A particle in a convex hexagon

The vertices are A(0, 0), B(1, 0), C(5, 1), D(5, 3), E(3, 4) and F(0, 4). Bound the lowest eigenvalue λ of the continuum −∇² with hard walls.

Bounds are rounded outwards (lower ones down, upper ones up), and mean energies are rounded up. Gaps and errors come from the printed bounds.

Each side has a linear function d that vanishes on it, and a point's distance from it is d/|∇d|.

side | function | length | value at (2, 2) | length/distance
AB | d₁ = y | 1 | 2 | 1/2
BC | d₂ = 4y + 1 − x | √17 | 7 | 17/7
CD | d₃ = 5 − x | 2 | 3 | 2/3
DE | d₄ = 11 − x − 2y | √5 | 5 | 1
EF | d₅ = 4 − y | 3 | 2 | 3/2
FA | d₆ = x | 4 | 2 | 2

The area is S = 17, the perimeter P = 16.359, and the last column adds up to Q = 8.0952. As d₂ + 4d₅ + d₆ = 17, the inradius is R ≤ 17/(√17 + 4 + 1) ≤ 1.864. With j = 2.4048255… the first zero of J₀, the classical inequalities for convex regions give:

name | inequality | bound
Hersch | λ ≥ (π/2R)² | 0.7101
Makai | λ ≥ (πP/4S)² | 0.5712
Faber–Krahn | λ ≥ πj²/S | 1.068
Pólya–Szegő | λ ≤ j²Q/2S | 1.377
Pólya | λ ≤ (πP/2S)² | 2.285

Next, |∇ψ|² = (∂yψ)² + (∂xψ)². The longest chords in these directions are 4×(0, 1) (between F and A) and 5×(1, 0) (between D and (0, 3)). On a chord t×v, the squared derivative along v costs at least π²/t², so λ ≥ π²(1/16 + 1/25) ≥ 1.011.

Barta's bound is the infimum of −∇²φ/φ for a positive φ. With φ = d₁^0.2 d₂^0.8 d₃^0.8 d₄^0.1 d₅^0.9 d₆ that ratio is

0.16/d₁² + 2.72/d₂² + 0.16/d₃² + 0.45/d₄² + 0.09/d₅² − 1.28/(d₁d₂) + 0.08/(d₁d₄) + 0.36/(d₁d₅) − 1.28/(d₂d₃) + 1.12/(d₂d₄) + 5.76/(d₂d₅) + 1.6/(d₂d₆) − 0.16/(d₃d₄) + 1.6/(d₃d₆) − 0.36/(d₄d₅) + 0.2/(d₄d₆).

Exact Bernstein coefficients on 20 triangles show it to be at least 0.884. At (2.3, 2.2), where d = (2.2, 7.5, 2.7, 4.3, 1.8, 2.3), it is 0.8858. This bound is below Faber–Krahn's.

Crouzeix–Raviart elements prove λ₂ ≥ 2.49, so Temple's bound is mean − variance/(2.49 − mean). The trial states are d₁d₂d₃d₄d₅d₆ times a polynomial. The mean energy and variance below belong to the polynomial that is best for Temple, and Rayleigh's upper bound has its own.

degree | terms | mean | variance | Temple | Rayleigh | gap/Rayleigh | time
0 | 1 | 1.363 | 1.07 | 0.413 | 1.363 | 70% | 5 ms
1 | 3 | 1.272 | 0.780 | 0.631 | 1.266 | 50% | 6 ms
2 | 6 | 1.294 | 0.728 | 0.685 | 1.235 | 45% | 7 ms
4 | 15 | 1.271 | 0.537 | 0.830 | 1.217 | 32% | 10 ms
6 | 28 | 1.2421 | 0.395 | 0.925 | 1.212 | 24% | 20 ms
8 | 45 | 1.237 | 0.319 | 0.982 | 1.2104 | 19% | 30 ms

Lehmann–Goerisch with 686 quintic finite-element functions gives 1.208807 ≤ λ ≤ 1.208808. Measured from the latter, Temple's error at degree 8 is about 140 times Rayleigh's. At B, with 166.0°, ψ grows as r^1.08, but these polynomials as r².